Intermediate Hamiltonians for a double Gaussian well

In the continuum in three dimensions, H = −∇² + V(r) (ħ = 1, mass ½), with V(r) = −50e^(−r²) + 100e^(−4r²). Bound the lowest level E with ℓ = 0 and with ℓ = 1, by splitting off a solvable Coulomb Hamiltonian H₀ and projecting the rest on N functions. Errors, in brackets, are relative to the binding energy.

Bounds are rounded outwards (lower ones down, upper ones up), and the Sturmians' κ and Z in the safe direction. Errors come from the printed numbers.

Write H = H₀ + W with W > 0. By Cauchy–Schwarz, W ≥ Σ|i⟩(B⁻¹)ᵢⱼ⟨j| for any N functions, where Bᵢⱼ = ⟨i|1/W|j⟩. Bazley takes H₀'s lowest eigenstates, so the levels are bounded below by those of an N×N matrix, but capped at the first level of H₀ that is left out. Ritz's upper bound uses ⟨i|W|j⟩ in place of B⁻¹. Integrals and eigenvalues are enclosed in interval arithmetic, and errors are measured from the middle of a validated node count's interval. The tables give that matrix's lowest eigenvalue, the cap, and the resulting bounds.

For ℓ = 0, −10.0488 < E < −10.0487, and the next level is between −0.05969 and −0.05968. The base potential −17.9/r leaves W = 17.9/r − 50e^(−r²) + 100e^(−4r²). H₀'s levels begin −80.1025, −20.025625 and about −8.90028, and its first two reduced radial functions are r e^(−179r/20) and (1 − 179r/40)r e^(−179r/40). In the first, ⟨1/W⟩ ≈ 0.007194525, whose inverse 138.995 replaces ⟨W⟩ ≈ 199.305. For N = 2, with normalized functions, B ≈ [[0.007194525, −0.006412256], [−0.006412256, 0.1886275]] and B⁻¹ ≈ [[143.337, 4.87265], [4.87265, 5.46710]].
N | matrix's lowest | cap | lower | Ritz | lower, next level
1 | 58.89 | −20.025625 | −20.1 (100%) | 120 (1290%) | −20.1 (33600%)
2 | −14.86 | −8.90028 | −14.9 (48%) | −0.1 (99%) | −8.91 (14800%)
3 | −14.29 | −5.00641 | −14.3 (42%) | −7.5 (25%) | −5.01 (8290%)
4 | −13.94 | −3.2041 | −14.0 (39%) | −8.2 (18%) | −3.21 (5280%)
6 | −13.63 | −1.63474 | −13.7 (36%) | −8.7 (13%) | −1.64 (2650%)
The cap sets the lower bound on E at N = 1.

The deeper base −43/r, tuned for N = 6, has the levels −462.25, −1849/16 and −1849/36. In its lowest state, ⟨1/W⟩ ≈ 0.001481336, whose inverse 675.066 replaces ⟨W⟩ ≈ 972.307. For N = 2, with normalized functions, B ≈ [[0.001481336, −0.0005063565], [−0.0005063565, 0.005840180]] and B⁻¹ ≈ [[695.684, 60.3174], [60.3174, 176.457]].
N | matrix's lowest | cap | lower | Ritz | lower, next level
1 | 212.8 | −1849/16 | −116 (1050%) | 511 (5190%) | −116 (194000%)
2 | 41.90 | −1849/36 | −51.4 (412%) | 57.3 (670%) | −51.4 (86000%)
3 | −5.04 | −1849/64 | −28.9 (188%) | 2.8 (128%) | −28.9 (48300%)
4 | −10.03967 | −18.49 | −18.5 (84%) | −9.94 (1.1%) | −18.5 (30900%)
6 | −10.0623 | −1849/196 | −10.063 (0.14%) | −10.025 (0.24%) | −9.44 (15700%)
The cap sets the lower bound on E at N = 1, 2, 3 and 4.

Bound Coulomb states are not complete, but the Sturmians Sₙ, which are r e^(−κr) times Laguerre polynomials orthonormal in the weight 1/r, are. With a base −Z/r, they make H₀ + κ² diagonal, with entries 2κ(n + 1) − Z for n = 0, 1, …. Projecting W on Sₙ/r then proves E ≥ −κ² if that diagonal plus B⁻¹ is positive, and no omitted entry is negative. Any Z ≥ 17 keeps W positive, and Z is taken about as large as the omitted entries allow. The Ritz column uses its own κ, at which −κ² is its result. For N = 1, κ = 4.48 and Z = 17.9 give the entries −8.94 and 0.02, and B⁻¹ ≈ 20.0645 lifts the first to 11. For N = 2, κ = 3.36 and Z = 20.1 give the entries −13.38, −6.66 and 0.06. Then B ≈ [[0.0510001, −0.0281874], [−0.0281874, 0.115900]], and the sum [[9.27273, 5.50924], [5.50924, 3.30800]] has determinant 0.32.
N | κ | Z | lower | Sturmian Ritz | time
1 | 4.48 | 17.9 | −20.1 (100%) | −2.5 (75%) | 90 ms
2 | 3.36 | 20.1 | −11.3 (12%) | −7.7 (23%) | 0.3 s
3 | 3.227 | 25.8 | −10.42 (3.7%) | −8.5 (15%) | 0.5 s
4 | 3.2 | 31 | −10.24 (1.9%) | −9.66 (3.9%) | 0.5 s
6 | 3.1742 | 44 | −10.076 (0.27%) | −9.90 (1.5%) | 1 s
From below, these Sturmians don't beat the best result with six bound states.

For ℓ = 1, −7.5306 < E < −7.5305. With the base −17.9/r, H₀'s levels begin −20.025625, −32041/3600 and about −5.00641, and its first two reduced radial functions are r²e^(−179r/40) and (1 − 179r/120)r²e^(−179r/60). In the first, ⟨1/W⟩ ≈ 0.1198625, whose inverse 8.34289 replaces ⟨W⟩ ≈ 40.6741. For N = 2, with normalized functions, B ≈ [[0.1198625, −0.09704762], [−0.09704762, 0.2178740]] and B⁻¹ ≈ [[13.0489, 5.81239], [5.81239, 7.17882]].
N | matrix's lowest | cap | lower | Ritz
1 | −11.683 | −8.90028 | −11.69 (55%) | 20.7 (375%)
2 | −10.728 | −5.00641 | −10.73 (42%) | −5.96 (21%)
3 | −10.192 | −3.2041 | −10.20 (35%) | −6.59 (12%)
4 | −9.923 | −2.22507 | −9.93 (32%) | −6.80 (9.7%)
6 | −9.680 | −1.25160 | −9.68 (29%) | −6.96 (7.6%)

The deeper base −40/r, tuned for N = 6, has the levels −100, −400/9 and −25. In its lowest state, ⟨1/W⟩ ≈ 0.00555782, whose inverse 179.927 replaces ⟨W⟩ ≈ 230.000. For N = 2, with normalized functions, B ≈ [[0.00555782, −0.00278064], [−0.00278064, 0.0214479]] and B⁻¹ ≈ [[192.407, 24.9448], [24.9448, 49.8586]].
N | matrix's lowest | cap | lower | Ritz
1 | 79.93 | −400/9 | −44.5 (491%) | 130 (1830%)
2 | −1.231 | −25 | −25.0 (232%) | 9.8 (230%)
3 | −7.53168 | −16 | −16.00 (112%) | −7.42 (1.5%)
4 | −7.5517 | −100/9 | −11.12 (48%) | −7.474 (0.75%)
6 | −7.5553 | −6.25 | −7.556 (0.34%) | −7.494 (0.49%)
The cap sets the lower bound on E at N = 1, 2, 3 and 4.

With Sturmians, the entries are 2κ(n + 2) − Z. For N = 1, κ = 3.08 and Z = 18.3 give the entries −5.98 and 0.18, and B⁻¹ ≈ 6.01703 lifts the first to 0.037. For N = 2, κ = 2.86 and Z = 22.8 give the entries −11.36, −5.64 and 0.08. Then B ≈ [[0.0809399, −0.0268918], [−0.0268918, 0.0682890]], and the sum [[2.85463, 5.59764], [5.59764, 11.2080]] has determinant 0.66.
N | κ | Z | lower | Sturmian Ritz | time
1 | 3.08 | 18.3 | −9.49 (26%) | −4.53 (40%) | 0.2 s
2 | 2.86 | 22.8 | −8.18 (8.6%) | −5.06 (33%) | 0.3 s
3 | 2.804 | 27 | −7.87 (4.5%) | −6.96 (7.6%) | 0.4 s
4 | 2.766 | 33 | −7.66 (1.7%) | −6.96 (7.6%) | 0.5 s
6 | 2.7499 | 43 | −7.562 (0.42%) | −7.441 (1.2%) | 1.2 s
From below, these Sturmians don't beat the best result with six bound states.